Ground-state bootstrap of a loop of four Josephson junctions

Superconducting islands 1, 2 and 3 and the ground, 0, are joined by the junctions 1–2, 1–3 (flux phase π), 2–0 and 3–0. A junction of the default area, 1, has capacitance C and Josephson energy 6, in units of e²/2C. A further capacitance 0.5C joins each of 1–2 and 2–3. H = 4nᵀc⁻¹n + V, where c is the capacitance matrix in units of C, nⱼ = −i ∂/∂φⱼ counts Cooper pairs, with no cut-off, and
  V = −6 cos φ₂ − 6 cos φ₃ + 6 cos(φ₁ − φ₃) − 6 cos(φ₁ − φ₂).
Bound the ground energy E₀ on both sides.

Bounds, including derived ones, are rounded outwards (lower ones down, upper ones up). Gaps and growth factors come from the printed numbers.

Here c = [2.5, −1.5, −1; −1.5, 3, −0.5; −1, −0.5, 2.5], so the charging energy is 3.625n₁² + 4.25n₁n₂ + 3.75n₁n₃ + 2.625n₂² + 2.75n₂n₃ + 2.625n₃². The ground state is invariant under (φ₁, φ₂, φ₃) → (−φ₁, −φ₂, −φ₃). For an angle θ, write i[H, θ] = 2κm with [θ, m] = i, and V′ = i[m, V]. The stationarity of m sin tθ is the recursion 2κt⟨m cos tθ m⟩ = ⟨V′ sin tθ⟩ − ½κt³⟨cos tθ⟩. For instance, at t = 1:
  θ = φ₁ − φ₃: κ = 2.5, m = 0.7n₁ + 0.3n₂ − 0.3n₃, V′ = 1.8 sin φ₂ − 1.8 sin φ₃ − 6 sin(φ₁ − φ₃) + 2.4 sin(φ₁ − φ₂)
    ⟨m cos θ m⟩ = −0.6 + 0.18⟨cos φ₁⟩ − 0.25⟨cos(φ₁ − φ₃)⟩ + 0.24⟨cos(φ₂ − φ₃)⟩ − 0.18⟨cos(φ₁ + φ₂ − φ₃)⟩ − 0.18⟨cos(φ₁ − 2φ₃)⟩ + 0.18⟨cos(φ₁ − φ₂ − φ₃)⟩ + 0.6⟨cos(2φ₁ − 2φ₃)⟩ − 0.24⟨cos(2φ₁ − φ₂ − φ₃)⟩
  θ = φ₁ − φ₂: κ = 2, m = 0.75n₁ − 0.25n₂ + 0.25n₃, V′ = −1.5 sin φ₂ + 1.5 sin φ₃ − 3 sin(φ₁ − φ₃) + 6 sin(φ₁ − φ₂)
    ⟨m cos θ m⟩ = (12 + 3⟨cos φ₁⟩ − 4⟨cos(φ₁ − φ₂)⟩ − 6⟨cos(φ₂ − φ₃)⟩ − 3⟨cos(φ₁ − φ₂ + φ₃)⟩ + 3⟨cos(φ₁ − φ₂ − φ₃)⟩ − 3⟨cos(φ₁ − 2φ₂)⟩ + 6⟨cos(2φ₁ − φ₂ − φ₃)⟩ − 12⟨cos(2φ₁ − 2φ₂)⟩)/16

For a real periodic F, H is the local energy ε = (H exp F)/exp F plus a positive form in the operators ∂ⱼ − ∂ⱼF. Take
  F = 0.8 cos φ₂ + 0.8 cos φ₃ − 0.8 cos(φ₁ − φ₃) + 0.9 cos(φ₁ − φ₂)
  ∂₁F = 0.8 sin(φ₁ − φ₃) − 0.9 sin(φ₁ − φ₂)
  ∂₂F = −0.8 sin φ₂ + 0.9 sin(φ₁ − φ₂)
  ∂₃F = −0.8 sin φ₃ − 0.8 sin(φ₁ − φ₃)
  ε = −3.29 + 0.12 cos φ₁ − 3.9 cos φ₂ − 3.9 cos φ₃ + 4 cos(φ₁ − φ₃) − 4.2 cos(φ₁ − φ₂) + 0.84 cos 2φ₂ + 0.88 cos(φ₂ + φ₃) − 0.16 cos(φ₂ − φ₃) + 0.84 cos 2φ₃ − 0.48 cos(φ₁ + φ₂ − φ₃) − 0.48 cos(φ₁ − 2φ₃) + 0.36 cos(φ₁ − φ₂ + φ₃) + 0.12 cos(φ₁ − φ₂ − φ₃) + 0.36 cos(φ₁ − 2φ₂) + 0.8 cos(2φ₁ − 2φ₃) − 0.72 cos(2φ₁ − φ₂ − φ₃) + 0.81 cos(2φ₁ − 2φ₂)
A sum of squares proves ε ≥ −11.4, so E₀ ≥ −11.4.

At level L, an operator O combines products of up to L of V's exponentials, and of up to L − 1 with one nⱼ. Every state has ⟨O†O⟩ ≥ 0, and the ground state is stationary and has ⟨O†[H, O]⟩ ≥ 0 too. The least and greatest ⟨H⟩ that they allow bound E₀, by exactly checked semidefinite duals. The gap is from the lower bound to the best trial energy, relative to the zero-point energy, E₀ − min V ≈ 7.05.

L | operators | lower, from ⟨O†O⟩ alone | lower | upper | gap | seconds
1 | 12 | −11.44 | −11.02 | none | 0.16 | 0.1
2 | 62 | −10.08 | −9.965 | −8.12 | 0.0062 | 6

Trial states give E₀ ≤ −7.56 (a product state) and E₀ ≤ −9.921 (all |nⱼ| ≤ 9). With constraints left out at level 2:

restriction | lower | distance from the best trial energy grows by
only multiples of one term's angle | −10.022 | ×2.3
⟨O†[H, O]⟩ ≥ 0 only at level 1, stationarity kept | −10.08 | ×3.6
no product of two exponentials | −10.21 | ×6.6
no new operator uses φ₁ − φ₂ | −10.12 | ×4.5
no new operator uses φ₂ | −10.12 | ×4.5

The constraints bound other means too. The last two columns are uncertified.

mean of | certified at level 2, with ⟨H⟩ ≤ the trial energy | an optimum of ⟨O†O⟩ ≥ 0 at level 1 | product state
cos(φ₁ − φ₂) | [0.525, 0.623] | 0.60 | 0.31
cos(φ₁ − φ₃) | [−0.58, −0.45] | −0.57 | −0.31
cos φ₂ | [0.44, 0.57] | 0.56 | 0.65
cos φ₃ | [0.44, 0.57] | 0.56 | 0.65
n₁² | [0.57, 0.73] | 0.53 | 0.34
n₁n₂ | [−0.44, −0.30] | −0.30 | 0 within 10⁻⁴
n₃² | [0.51, 0.68] | 0.45 | 0.52

O = −0.8 sin φ₂ + 0.8 sin φ₃ − 0.9 sin(φ₁ − φ₃) − sin(φ₁ − φ₂) has zero mean, ⟨O[H, O]⟩ ≤ 2.426 and ⟨O²⟩ ≥ 3.389, so E₁ − E₀ ≤ 0.716 (diagonalization gives 0.435). With a flux phase of 0 on junction 1–3 instead, level 2 and a trial state put E₀ in [−15.1722, −15.1630], lower by at least 5.19. The harmonic approximation min V + ½Σω, with min V ≈ −16.971 and ω ≈ 4.47, 5.36, 5.83, gives −9.141, which is provably too high.